Bosons with attraction between neighbours on the chain at filling 1

Each site of the infinite chain holds any number of bosons, n = b†b. A site has 2 neighbours.
H = −Σ_⟨ij⟩ K_ij − ½ Σ_⟨ij⟩ n_i n_j + Σ u_i, with K_ij = b_i†b_j + h.c. and u = (5/2)n(n − 1).
Bound e, the lowest energy per site at mean density ⟨n⟩ = 1.

Bounds and percentage ranges are rounded outwards (lower ends down, upper ends up). Gaps and other percentages come from the printed numbers.

Anderson's bound writes H as a sum of overlapping cluster Hamiltonians h, each at least its lowest level. Single bonds need no chemical potential here. Each h conserves N = Σ n, so small N can be diagonalized (levels at or near the minimum are rounded down, to certified floors). For the tail of large N, h is bounded by a sum of one-site floors, since ±K_ij ≤ n_i + n_j, and 2n_i n_j ≤ n_i² + n_j².
A bond has h = −K₁₂ − ½n₁n₂ + ½(u₁ + u₂). On |1, 1⟩, |2, 0⟩ (symmetrized) it is [−1/2, −2; −2, 5/2]. For N = 0…3 the lowest levels are 0, −1, −1.5001, −0.859. For whole n the floor is n² − 2.25n ≥ n − 2.5 on each end, so h ≥ N − 5, which is at least −1 from N = 4 on. So e ≥ −1.5001 ≥ −1.501.

For the star of bonds around a site, let h be 0.67u − 0.39n at the centre, plus the mean of 0.33u + 0.6n − K − 0.5n n_centre over its 2 neighbours. For N = 0…5 the lowest levels are 0, −0.832, −1.103, −1.1368, −0.798, −0.177. For whole n the floor is 1.425n² − 3.065n ≥ 0.7n − 2.34 on the centre and 0.2875n² − 0.6125n ≥ 0.7n − 1.475 on each of 2 tips, so h ≥ 0.7N − 5.29, which is at least −1.09 from N = 6 on. The stars add up to H with u replaced by u + 0.21n, so e ≥ −0.21 − 1.1368 ≥ −1.347.

Trial states bound e from above. The best Gutzwiller product of one-site states that was found has probabilities P(0), P(1), … ≈ 0.169, 0.670, 0.154, 0.007, <0.001, … with |⟨b⟩| = 0.85. From its unrounded amplitudes, on-site energy 0.881, neighbours' interaction −0.5 and hopping −1.444 give e ≤ −1.063. Products of clusters of 2 sites, holding 1/2 of the bonds, give −1.106. Matrix-product states of bond dimension 2, 4, 8 and 12 give −1.165, −1.207, −1.213 and −1.213.

In the table, a cluster's bonds first have equal weights within a class, each with its share of its ends. Then each u, n, K_ij and n_i n_j gets its own weight. The chemical potential is optimized for every entry. Sectors up to the listed N are certified one by one, on symmetric states, which hold the lowest level by Perron–Frobenius. An asterisk means that the tail's floor is reached, so a higher N could do better. Gaps from the reweighted bounds to −1.213 are relative to T = 1.38, the size of the hopping energy in the matrix-product state.
clusters | sites | N ≤ | states in the largest sector | e ≥ (equal) | e ≥ (reweighted) | gap | seconds
bonds | 2 | 24 | 13 | −1.501 | −1.501 | 21% | 0.04
stars | 3 | 7 | 20 | −1.360 | −1.347 | 9.7% | 0.05
4 consecutive sites | 4 | 10 | 146 | −1.311 | −1.288 | 5.4% | 0.3
5 consecutive sites | 5 | 12 | 924 | −1.287 | −1.261* | 3.5% | 0.9
6 consecutive sites | 6 | 18 | 16852 | −1.272 | −1.246 | 2.4% | 4
7 consecutive sites | 7 | 21 | 148148 | −1.263 | −1.237* | 1.7% | 100
8 consecutive sites | 8 | 15 | 85272 | −1.256* | −1.235* | 1.6% | 25

For the 8 consecutive sites, leaving the weights of n, of u or of the bonds unoptimized gives −1.235, −1.248 or −1.251. With all weights free, also making equivalent sites agree on every P(n) up to n = 4 gives −1.232. Thus −1.232 ≤ e ≤ −1.213, and the Gutzwiller bound is too high by 10% to 13% of T.

With the hopping scaled by s, using reweighted 5 consecutive sites:
s | e ≥ | Gutzwiller e ≤ | its largest |⟨b⟩|
1/4 | −0.546 | −0.500 | 0
1/2 | −0.687 | −0.516 | 0.47
3/4 | −0.931 | −0.733 | 0.76
5/4 | −1.646 | −1.444 | 0.89
3/2 | −2.064 | −1.854 | 0.92
2 | −2.951 (limited by the tail) | −2.725 | 0.95
As e is concave in s, the true hopping energy at s = 1 is at least (−2.064 + 1.213)/0.5 = −1.702 and at most (−1.213 + 0.931)/0.25 = −1.128.